Casimir bounds for Cr₅ as a cubane with a dangling site

All 5 sites are Cr³⁺ (s = 3/2). H = Σ J Sᵢ·Sⱼ over 7 bonds (model values, cm⁻¹):
J = 16 on 4–5
J = 12 on 1–2, 1–3, 1–4, 2–3, 2–4, 3–4
Bound E₀, the lowest of its 1024 energies, by splitting H into solvable pieces.

Bounds are rounded outwards (lower ones down, upper ones up). Gaps, the slack and its shares come from the printed numbers.

If H is a sum of pieces, E₀ is at least the sum of their lowest eigenvalues. S(A) sums the spins on the sites A, so S(A)² = Σ s(s+1) + 2Σ Sᵢ·Sⱼ. Two such spins of sizes a and b, coupled to c (written a ⊗ b → c), have S(A)·S(B) = [c(c+1) − a(a+1) − b(b+1)]/2. Images are under the 6 symmetries generated by (2 3) and (1 2).

Minimizing each bond, E₀ ≥ −6×12×(3/2)×(3/2 + 1) − 16×(3/2)×(3/2 + 1) = −330. That would need S₄·S(1,2,3,5) = −4×3.75 = −15, below its minimum −10.5.

A star is a site with some of its neighbours. A linear program shares the couplings among stars:
  10 S₄·S(1,2,3,5) ≥ −10×(3/2)×(6 + 1) = −105
  6 S₁·S(2,3) ≥ −6×(3/2)×(3 + 1) = −36; likewise S₂·S(1,3) and S₃·S(1,2)
  2 S₄·S(1,5) ≥ −2×(3/2)×(3 + 1) = −12; likewise S₄·S(2,5) and S₄·S(3,5)
Pairs in several pieces get their full J: 2×6 = 12 on 1–2; 10 + 2 = 12 on 1–4; 10 + 3×2 = 16 on 4–5 (and pairs equivalent by symmetry). So E₀ ≥ −105 − 3×36 − 3×12 = −249. No weights do better: ⟨Sᵢ·Sⱼ⟩ = −3 on 1–2, 1–3, 2–3; −2.25 on 1–4, 2–4, 3–4; −3.75 on 4–5 obeys all such inequalities at this energy. But it makes S(1,2,3,4)² = 15 + 2×(−3×3 − 3×2.25) = −16.5, below its minimum 0.

Adding triangles and tetrahedra:
  6 S(1,2,3,4)² ≥ 0
  16 S₄·S₅ ≥ −16×(3/2)×(3/2 + 1) = −60
Subtract the squares' s(s+1) terms, 24×3.75 = 90. So E₀ ≥ −60 − 90 = −150. Bicliques such as S(1,2)·S(3,4) gain nothing.

S(A)², S(B)² and S(A)·S(B) commute, so mixed pieces are solvable too, bonded or not:
  12 S₄·S(1,2,3,5) + 3 S(1,2,3,5)² is least at 3/2 ⊗ 3 → 3/2: 12×(−6) + 3×12 = −36
  −6 S₅·S(1,2,3) + 3 S(1,2,3)² is least at 3/2 ⊗ 3/2 → 3: −6×2.25 + 3×3.75 = −2.25
  4 S₄·S₅ ≥ −4×(3/2)×(3/2 + 1) = −15
Pairs in several pieces get their full J: 2×6 = 12 on 1–2; 6 − 6 = 0 on 1–5; 12 + 4 = 16 on 4–5. Subtract the squares' s(s+1) terms, 21×3.75 = 78.75. So E₀ ≥ −36 − 2.25 − 15 − 78.75 = −132.

Any state's mean energy bounds E₀ from above. A collinear state with 2, 4 down frustrates 1–3, 2–4 and gives −36 − 4×27 + 2×27 = −90. In a coupled state Sᵢ acts as gᵢS(A) (projection theorem), with g = 1 at first. Joining A to B adds the energy K times the product S(A)·S(B), where K = Σ J gᵢgⱼ over the bonds between them:
  S₁ with S₂, 3/2 ⊗ 3/2 → 2: product (6 − 3.75 − 3.75)/2 = −0.75, K = 12, energy −9; g scales by 1/2 and 1/2.
  S(1,2) with S₃, 2 ⊗ 3/2 → 1/2: product (0.75 − 6 − 3.75)/2 = −4.5, K = 2×12×(1/2) = 12, energy −54; g scales by (6 − 4.5)/0.75 = 2 and −1.
  S(1,2,3) with S₅, 1/2 ⊗ 3/2 → 2: product (6 − 0.75 − 3.75)/2 = 0.75, K = 0, energy 0; g scales by (0.75 + 0.75)/6 = 1/4 and 3/4.
  S(1,2,3,5) with S₄, 2 ⊗ 3/2 → 1/2: product (0.75 − 6 − 3.75)/2 = −4.5, K = 2×12×(1/4) + 12×(−1/4) + 16×(3/4) = 15, energy −67.5.
So E₀ ≤ −9 − 54 − 67.5 = −130.5, with S = 1/2.

method | certified E₀ | relative gap to −130.64
7 bonds | ≥ −330.00 | 153%
+ 23 stars | ≥ −249.00 | 91%
+ 5 triangles and tetrahedra | ≥ −150.00 | 15%
+ 3 bicliques | ≥ −150.00 | 15%
3 pieces as above | ≥ −132.00 | 1.0%
SDP, ⟨O†O⟩ ≥ 0 for O linear in the spins (4 moments, <0.1 s) | ≥ −150.01 | 15%
SDP, O quadratic (20 moments, <0.1 s) | ≥ −131.48 | 0.64%
collinear | ≤ −90.00 | 31%
coupled | ≤ −130.50 | 0.11%
diagonalization (blocks ≤ 36, <0.1 s) | −130.65 to −130.64 | 0

Uncertified ⟨Sᵢ·Sⱼ⟩, averaged over images, in one of the degenerate ground states (coupled state in brackets): −1.75 (−1.75) on 1–2, −0.35 (−0.38) on 1–4, −3.45 (−3.38) on 4–5. The last split's slack, −130.64 + 132 = 1.36, divides among its pieces by how far their means in that state (from unrounded correlations) exceed their minima:
piece | mean | minimum | share with images
4 S₄·S₅ | −13.79 | −15 | 89%
12 S₄·S(1,2,3,5) + 3 S(1,2,3,5)² | −35.929 | −36 | 5%
−6 S₅·S(1,2,3) + 3 S(1,2,3)² | −2.179 | −2.25 | 5%
Rounding makes the shares total 99%.

Diagonalization finds S = 1/2 for the ground state. It puts other total spins, led by 3/2, above −129.31, so at least 1.33 cm⁻¹ higher.